Casimir inequalities for a spin-(½, 1, ½) Heisenberg strip with three sites, two triangles and one square per cell

Each cell n ∈ ℤ has spins aₙ, bₙ and cₙ of lengths ½, 1 and ½ (ħ = 1), and

H = Σₙ [aₙ·bₙ + aₙ·cₙ + aₙ·aₙ₊₁ + bₙ·cₙ₊₁ + cₙ·aₙ₊₁ + cₙ·bₙ₊₁].

Bound the ground-state energy per cell, e, in exact rationals by adding angular momenta.

Bounds and percentage ranges are rounded outwards (lower ends down, upper ends up). The gap and percentages come from the printed bounds.

Averaged over n, let x = ⟨aₙ·bₙ⟩, y = ⟨aₙ·cₙ⟩, z = ⟨aₙ·aₙ₊₁⟩, u = ⟨bₙ·cₙ₊₁⟩, v = ⟨cₙ·aₙ₊₁⟩ and w = ⟨cₙ·bₙ₊₁⟩, so that e = x + y + z + u + v + w. A block here is two groups of spins, with one coupling inside each and one between them. The pairs in a group of total length A add up to [A(A + 1) − Σs(s + 1)]/2, and groups of lengths A ≥ B have a scalar product in [−B(A + 1), AB]. A block's lowest level is a linear inequality on the means, and a linear program combines these.

Single bonds give x ≥ −1, y ≥ −3/4, z ≥ −3/4, u ≥ −1, v ≥ −3/4 and w ≥ −1, so e ≥ −1 − 3/4 − 3/4 − 1 − 3/4 − 1 = −21/4 = −5.25.

Blocks of three spins:
- a₁·(b₁ + c₁) ≥ −½×(3/2 + 1), so x + y ≥ −5/4 (the last optimum had −7/4).
- a₁·(b₁ + a₂) ≥ −½×(3/2 + 1), so x + z ≥ −5/4 (was −7/4).
- With c₁ + a₂ of length 0 or 1, b₂·(c₁ + a₂) + 2 c₁·a₂ is at least 0 − 3/2 = −3/2 or −2 + 1/2 = −3/2, so x + 2v + w ≥ −3/2 (was −7/2).
- (a₁ + c₁ + a₂)² ≥ 3/4 (spin ½ or more) puts its three pairs' sum at or above (3/4 − 3×3/4)/2, so y + z + v ≥ −3/4 (was −9/4).
- c₂·(b₁ + a₂) ≥ −½×(3/2 + 1), so y + u ≥ −5/4 (was −7/4).
- c₂·(b₁ + b₃) ≥ −½×(2 + 1), so u + w ≥ −3/2 (was −2).
Then e = (1/4)(x + y) + (1/2)(x + z) + (1/4)(x + 2v + w) + (1/2)(y + z + v) + (1/4)(y + u) + (3/4)(u + w) ≥ −5/16 − 5/8 − 3/8 − 3/8 − 5/16 − 9/8 = −25/8 = −3.125. An optimal point is x = −7/8, y = −3/8, z = −3/8, u = −7/8, v = 0, w = −5/8.

Blocks of up to four spins:
- With c₁ + a₂ of length 0 or 1, 2 (a₁ + b₂)·(c₁ + a₂) + 5 c₁·a₂ is at least 0 − 15/4 = −15/4 or −5 + 5/4 = −15/4, so 2x + 2y + 2z + 5v + 2w ≥ −15/4 (was −9/2).
- a₂·(a₁ + b₂ + a₃) ≥ −½×(2 + 1), so x + 2z ≥ −3/2 (was −13/8).
- With c₁ + b₂ of length ½ or 3/2, 3 a₂·(c₁ + b₂) + c₁·b₂ is at least −9/4 − 1 = −13/4 or −15/4 + 1/2 = −13/4, so 3x + 3v + w ≥ −13/4.
- c₂·(b₁ + a₂ + b₃) ≥ −½×(5/2 + 1), so y + u + w ≥ −7/4 (was −15/8).
Then e = (1/8)(2x + 2y + 2z + 5v + 2w) + (3/8)(x + 2z) + (1/8)(3x + 3v + w) + (3/8)(y + u) + (3/8)(y + u + w) + (1/4)(u + w) ≥ −15/32 − 9/16 − 13/32 − 15/32 − 21/32 − 3/8 = −47/16 = −2.9375. An optimal point is x = −23/24, y = −1/4, z = −13/48, u = −1, v = 1/24, w = −1/2. Such blocks of five or six gain nothing in x, y, z, u, v and w alone.

Bring in the uncoupled p = ⟨bₙ·aₙ₊₂⟩ and q = ⟨bₙ·bₙ₊₂⟩, which must cancel in the end:
- a₁·(b₁ + c₁ + a₂) ≥ −½×(2 + 1), so x + y + z ≥ −3/2.
- a₂·(a₁ + b₂ + c₂ + a₃) ≥ −½×(5/2 + 1), so x + y + 2z ≥ −7/4.
- With b₁ + a₃ + b₃ of length ½, 3/2 or 5/2, 5 c₂·(b₁ + a₃ + b₃) + b₁·a₃ + b₁·b₃ + a₃·b₃ is at least −15/4 − 2 = −23/4, −25/4 − 1/2 = −27/4 or −35/4 + 2 = −27/4, so x + 5u + 5v + 5w + p + q ≥ −27/4.
- With a₃ + b₃ of length ½ or 3/2, −3 b₁·(a₃ + b₃) + 2 a₃·b₃ is at least −3/2 − 2 = −7/2 or −9/2 + 1 = −7/2, so 2x − 3p − 3q ≥ −7/2.
Then e = (2/5)(x + y + z) + (1/4)(x + y + 2z) + (1/20)(2x + 2y + 2z + 5v + 2w) + (3/20)(x + 5u + 5v + 5w + p + q) + (1/20)(2x − 3p − 3q) + (1/10)(y + u) + (3/20)(y + u + w) ≥ −3/5 − 7/16 − 3/16 − 81/80 − 7/40 − 1/8 − 21/80 = −14/5 = −2.8. An optimal point is x = −17/20, y = −2/5, z = −1/4, u = −17/20, v = 1/20, w = −1/2, p = 1/5, q = 2/5.

Bring in the uncoupled r = ⟨bₙ·cₙ⟩ and t = ⟨bₙ·aₙ₊₁⟩, which must cancel in the end:
- With b₁ + c₁ + a₂ of length 0, 1 or 2, 4 a₁·(b₁ + c₁ + a₂) + b₁·c₁ + b₁·a₂ + c₁·a₂ is at least 0 − 7/4 = −7/4, −4 − 3/4 = −19/4 or −6 + 5/4 = −19/4, so 4x + 4y + 4z + v + r + t ≥ −19/4.
- With c₁ + a₂ of length 0 or 1, −b₁·(c₁ + a₂) + c₁·a₂ is at least 0 − 3/4 = −3/4 or −1 + 1/4 = −3/4, so v − r − t ≥ −3/4.
Then e = (1/4)(x + y + 2z) + (1/8)(4x + 4y + 4z + v + r + t) + (3/20)(x + 5u + 5v + 5w + p + q) + (1/20)(2x − 3p − 3q) + (1/4)(y + u + w) + (1/8)(v − r − t) ≥ −7/16 − 19/32 − 81/80 − 7/40 − 7/16 − 3/32 = −11/4 = −2.75. An optimal point is x = −11/14, y = −9/28, z = −9/28, u = −13/14, v = 3/28, w = −1/2, p = −1/14, q = 5/7, r = 5/14, t = 1/2.

All two-group blocks of up to six among nine consecutive spins (ordered a₁, b₁, c₁, a₂, …), with 24 unknowns, stay at −11/4. The uncoupled p, q, r and t were picked with hindsight, by trying subsets of the means in this program's certificate.

From above, take products of blocks in which two groups at full length are coupled to their least total spin. The projection theorem gives the moments, and a bond between blocks has their product. Periods of 1, 2 and 3 cells were searched.
- Single spins, repeated every two cells: point a₁, b₂, c₂ up and b₁, c₁, a₂ down. Then x = −1/2, y = −1/4, z = −1/4, u = −1/2, v = 1/4 and w = −1/2, so e ≤ −7/4 = −1.75.
- Pairs: nothing lower was found.
- Up to four spins, repeated every cell: couple a₁ + c₂ (spin 1) with b₁ to a singlet, so that, for example, ⟨a₁·b₁⟩ = −1. Then x = −1, y = 0, z = 0, u = −1, v = 0 and w = 0, so e ≤ −2.

Numerically, locally translation-invariant density matrices on 9 spins certify e ≥ −2.556 (0.6 s for the best cluster tried), and a matrix-product state of bond dimension 32 certifies e ≤ −2.466 (1 s). The gap between the rational bounds −11/4 and −2 is 0.750, about 30% of |e| ≈ 2.466. By the numerical bounds, the rational lower bound's own error is 25 to 38% of that gap.

The matrix-product state has x = −0.750, y = −0.281, z = −0.285, u = −0.723, v = 0.188, w = −0.615, p = −0.290, q = 0.712, r = 0.374 and t = 0.394 (uncertified). Its excess over −11/4, which includes its own error, is the sum of each inequality's slack times its multiplier:

inequality | slack | multiplier | product
x + y + 2z ≥ −7/4 | 0.149 | 1/4 | 0.037
4x + 4y + 4z + v + r + t ≥ −19/4 | 0.442 | 1/8 | 0.055
x + 5u + 5v + 5w + p + q ≥ −27/4 | 0.672 | 3/20 | 0.101
2x − 3p − 3q ≥ −7/2 | 0.734 | 1/20 | 0.037
y + u + w ≥ −7/4 | 0.131 | 1/4 | 0.033
v − r − t ≥ −3/4 | 0.170 | 1/8 | 0.021

These products, from the rounded means, add up to 0.284.

With coupling J on the w bonds, e = x + y + z + u + v + Jw. Leaving out the uncoupled pairs, the inequalities above give:

J | optimal x, y, z, u, v, w | e ≥
0 to 2/9 | −1, −1/4, −1/4, −1, −1/4, 1/2 | −11/4 + (1/2)J
2/9 to 3/8 | −10/11, −1/4, −13/44, −1, −9/44, 1/11 | −117/44 + (1/11)J
3/8 to 11/8 | −23/24, −1/4, −13/48, −1, 1/24, −1/2 | −39/16 − (1/2)J
11/8 to 4 | −1, −1/4, −1/4, −1/2, 1/4, −1 | −7/4 − J